Inner projections for two electrons on a sphere around a magnetic monopole, with truncated Coulomb repulsion

Two electrons on a sphere that is pierced evenly by four flux quanta have H = ½(π₁² + π₂²) + V, with V = 5/(1 + r) along the chord r, for unit radius. The π are kinetic momenta, every Landau level is kept, and there is no Zeeman term. E is the lowest level with total angular momentum 0, whose states are spatially symmetric.

Bounds are rounded outwards (lower ones down, upper ones up). Gaps come from the printed numbers.

Write the state as f(r) times the free state in the lowest Landau level. On f, H = 2 + K + V, and means ⟨…⟩ have the weight r⁹ on [0, 2]. Here Krᵏ = ¼k(k + 10) rᵏ − k(k + 8) rᵏ⁻², so Kr² = −20 + 6r² and Kr³ = −33r + (39/4)r³. Its levels are 0, 6, 14, … ⟨Krᵏ⟩ = 0 and ⟨r⟩ = 20/11 give ⟨r²⟩ = 10/3, ⟨r³⟩ = 80/13, ⟨r⁴⟩ = 80/7, ⟨r⁵⟩ = 64/3, ⟨r⁶⟩ = 40 and ⟨r⁷⟩ = 1280/17.

Schwarz's inequality gives V ≥ |g⟩⟨g|/⟨g²/V⟩ for any g. Choosing g = (K − ε)f makes this weaker repulsion solvable: it lifts as many of K's levels above ε as the quadratic form G = ⟨fg⟩ + ⟨g²/V⟩ has negative directions. Try f = 1, with Kf = 0 and 1/V = (1 + r)/5:
⟨(1 + r)f²⟩ = ⟨1 + r⟩ = 1 + 20/11 = 31/11.
So G = (31/55)ε² − ε, negative from 0 to 1.774. Hence E − 2 ≥ 1.774.

At ε = 1.778, one level must be lifted:
f = 1 + 0.076r² − 0.014r³
g = −3.298 + 0.462r + 0.320872r² − 0.111608r³
⟨fg⟩ ≈ ⟨−3.298 + 0.462r + 0.070224r² − 0.030324r³ + 0.0179183r⁴ − 0.0129744r⁵ + 0.00156251r⁶⟩ ≈ −2.42004
⟨g²/V⟩ ≈ ⟨2.17536 + 1.56589r − 0.990076r² − 0.174075r³ + 0.206497r⁴ − 0.0143581r⁵ − 0.0118335r⁶ + 0.00249127r⁷⟩ ≈ 2.41885.
G ≈ −0.00119 < 0, so E − 2 ≥ 1.778. Bazley's projection on 1, 2, 4 and 8 of K's eigenfunctions gives 1.7741, 1.77875, 1.7788807 and 1.778881876.

Building f from the first n of 1, r², r³, …, with Rayleigh–Ritz in the same, encloses E − 2. Gaps are relative to V's shift of this level, about 1.78.
n | lower | upper | gap | time
2 | 1.77875 | 1.77891 | 0.0090% | 9 ms
3 | 1.7788779 | 1.7788823 | 0.00025% | 10 ms
4 | 1.77888173 | 1.77888189 | 9.0×10⁻⁶% | 20 ms
6 | 1.77888187963 | 1.77888187993 | 1.7×10⁻⁸% | 20 ms
So 3.77888187963 ≤ E ≤ 3.77888187993.